The ground-state spin of spins 1 on a singly bridged pair of tetrahedra

All 8 sites have spin s = 1. H = Σ J Sᵢ·Sⱼ over 13 bonds:
J = 3 on 4–5
J = 1 on 1–2, 1–3, 1–4, 2–3, 2–4, 3–4, 5–6, 5–7, 5–8, 6–7, 6–8, 7–8
Without diagonalizing, which total spin from 0 to 8 has the least energy E(S)? M is the total Sᶻ.

Bounds are rounded outwards (lower ones down, upper ones up). Differences and the percentage come from the printed bounds.

Lieb–Mattis fails on the loop 1–2–3–1, with its 3 antiferromagnetic bonds. A best collinear state turns 2, 3, 5, 6 down and frustrates 1–4, 2–3, 5–6, 7–8, for an energy −15 + 2×4 = −7 and |M| = 0.

S(A) sums the spins on the sites A, and a ⊗ b → c gives the sizes of two spins and of their sum. In a coupled state Sᵢ acts as gᵢS(A) (projection theorem), with g = 1 at first. Joining A to B adds the energy K times the product S(A)·S(B), where K = Σ J gᵢgⱼ over the bonds between them:
  S₁ with S₂, 1 ⊗ 1 → 1: product (2 − 2 − 2)/2 = −1, K = 1, energy −1; g scales by 1/2 and 1/2.
  S(1,2) with S₃, 1 ⊗ 1 → 0: product (0 − 2 − 2)/2 = −2, K = 2×1×(1/2) = 1, energy −2.
  S₄ with S₅, 1 ⊗ 1 → 0: product (0 − 2 − 2)/2 = −2, K = 3, energy −6.
  S₇ with S₈, 1 ⊗ 1 → 1: product (2 − 2 − 2)/2 = −1, K = 1, energy −1; g scales by 1/2 and 1/2.
  S₆ with S(7,8), 1 ⊗ 1 → 0: product (0 − 2 − 2)/2 = −2, K = 2×1×(1/2) = 1, energy −2.
So min E ≤ −2×1 − 2×2 − 6 = −12, with S = 0. DMRG finds nothing lower, which leaves E(0) ≤ −12. Any sector with a lower bound above that is out.

Split H − 2M into solvable pieces, whose minima add up to a lower bound. M′ is a piece's own M:
  3 S₄·S₅ is least at 1 ⊗ 1 → 0: 3×(−2) = −6
  0.5 S(1,2,3,4)² − 2M′ is least at spin 1: 0.5×2 − 2×1 = −1; likewise S(5,6,7,8)²
The pieces' fields total 2 on every site. Subtract the squares' s(s+1) terms, 8. The sum is −6 − 2×1 − 8 = −16, so at M = S, E(S) ≥ −16 + 2S. That reaches −12 at S = 2, and excludes S ≥ 3.

A moment bound minimizes ⟨H⟩ requiring only ⟨O†O⟩ ≥ 0 for spin polynomials O of a given degree (at degree 3, scalars and vectors on connected sites), and that S² acts as S(S+1) in the moments used. Optimality adds two facts about a sector's lowest state: ⟨[H, Sᵢ·Sⱼ×Sₖ]⟩ = 0, and ⟨[O, [H, O]]⟩ ≥ 0 for O = Σ c Sᵢ·Sⱼ. Certified bounds on E(S) (costs are for S = 0), with a dash where one wasn't run:
S | multiplets | degree 1 (5 moments, <0.1 s) ≥ | degree 2 (37, <0.1 s) ≥ | + optimality (37, <0.1 s) ≥ | + degree 3 (95, 0.3 s) ≥ | trial ≤
0 | 91 | −14.001 | −12.039 | −12.036 | −12.001 | −12.000
1 | 232 | −13.501 | −11.509 | −11.504 | −11.470 | −11.458
2 | 280 | −12.501 | −10.432 | – | – | –
The spins not listed are already excluded.

Degree 1 removes none; degree 2 removes S = 1 and 2. E(0) is enclosed to 0.001 (0.0083% of 12). So the ground state has S = 0, as the collinear state suggests. The lowest level of another spin lies between −11.47 + 12 = 0.53 and −11.458 + 12.001 = 0.543 higher. In H − hM, no higher spin crosses before h = 0.53.

Uncertified, symmetrized ⟨Sᵢ·Sⱼ⟩ at S = 0 in the last relaxation (trial state in brackets), for one bond of each symmetry class: −1.00 (−1.00) on 1–2, 0.00 (0.00) on 1–4, −2.00 (−2.00) on 4–5.